A ground-state mean from energy bounds: a compass model on an infinite decorated chain of four sites per cell

Each site has a spin ½ with Pauli matrices X, Y, Z, and a string is a product of these. H is the sum of h over all shifts of the site numbers by multiples of 4. Its ground-state energy is e₀ for each copy of h. Enclose ⟨O⟩ in any ground state that those shifts leave unchanged, for
  h = −2Y₁Y₂ − 3Z₁Z₃ − 2X₁X₆ − X₃X₄ − 3Z₄Z₈
    O = Y₁Y₂

Bounds are rounded outwards (lower ones down, upper ones up). Percentages come from the rounded numbers as printed.

For an upper bound, take these blocks side by side (unnormalized, with Z = 1 on ↑), repeated every four sites:
  2|↑↑↑⟩ + 2|↑↓↑⟩ + |↑↓↓⟩ + |↓↑↑⟩ + 2|↓↑↓⟩ + 2|↓↓↓⟩ on sites 1, 2 and 3, with ⟨X₁⟩ = ⟨X₃⟩ = ⟨Y₁Y₂⟩ = 4/9, ⟨X₂⟩ = 8/9, ⟨Z₁Z₃⟩ = 7/9
  |↓⟩ on site 4, with ⟨X₄⟩ = 0, ⟨Z₄⟩ = −1
A term's mean is the product of its parts' means in the blocks. This gives ⟨h⟩ = −2·(4/9) − 3·(7/9) − 2·(4/9)·(8/9) − 3·(−1)·(−1) = −568/81 ≤ −7.0123.

From here on, consider only states that H's shifts leave unchanged, so that a string and its shifts have the same mean. If K = h + λO has ⟨K⟩ ≥ L in every such state, then in a ground state λ⟨O⟩ is at least L minus the trial energy.

For λ = 3/2, K = −(1/2)Y₁Y₂ − 3Z₁Z₃ − 2X₁X₆ − X₃X₄ − 3Z₄Z₈. On any set of mutually anticommuting strings P, Σ⟨P⟩² ≤ 1, because the operator Σ⟨P⟩P has the mean Σ⟨P⟩² and squares to that same number. These inequalities can be added with weights. The weighted sets
  6 × {Y₁Y₂, Z₁Z₃, X₁X₆}
  5 × {X₃X₄, Z₄Z₈}
add up to 6⟨Y₁Y₂⟩² + 6⟨Z₁Z₃⟩² + 6⟨X₁X₆⟩² + 5⟨X₃X₄⟩² + 5⟨Z₄Z₈⟩² ≤ 11. By Cauchy–Schwarz, with each squared coupling divided by its coefficient in that sum,
  ⟨K⟩² ≤ 11·((1/4)/6 + 9/6 + 4/6 + 1/5 + 9/5) = 1111/24,
so ⟨O⟩ ≥ (−√(1111/24) + 7.0123)/(3/2) ≥ 0.139.

For λ = −2, K = −4Y₁Y₂ − 3Z₁Z₃ − 2X₁X₆ − X₃X₄ − 3Z₄Z₈. The weighted sets
  5 × {Y₁Y₂, Z₁Z₃, X₁X₆}
  3 × {X₃X₄, Z₄Z₈}
add up to 5⟨Y₁Y₂⟩² + 5⟨Z₁Z₃⟩² + 5⟨X₁X₆⟩² + 3⟨X₃X₄⟩² + 3⟨Z₄Z₈⟩² ≤ 8. By Cauchy–Schwarz,
  ⟨K⟩² ≤ 8·(16/5 + 9/5 + 4/5 + 1/3 + 9/3) = 1096/15,
so ⟨O⟩ ≤ (√(1096/15) − 7.0123)/2 ≤ 0.768.

Hence 0.139 ≤ ⟨O⟩ ≤ 0.768, which is 31% of [−1, 1]. Numerically (uncertified, on a ring of 12 sites) ⟨O⟩ ≈ 0.456.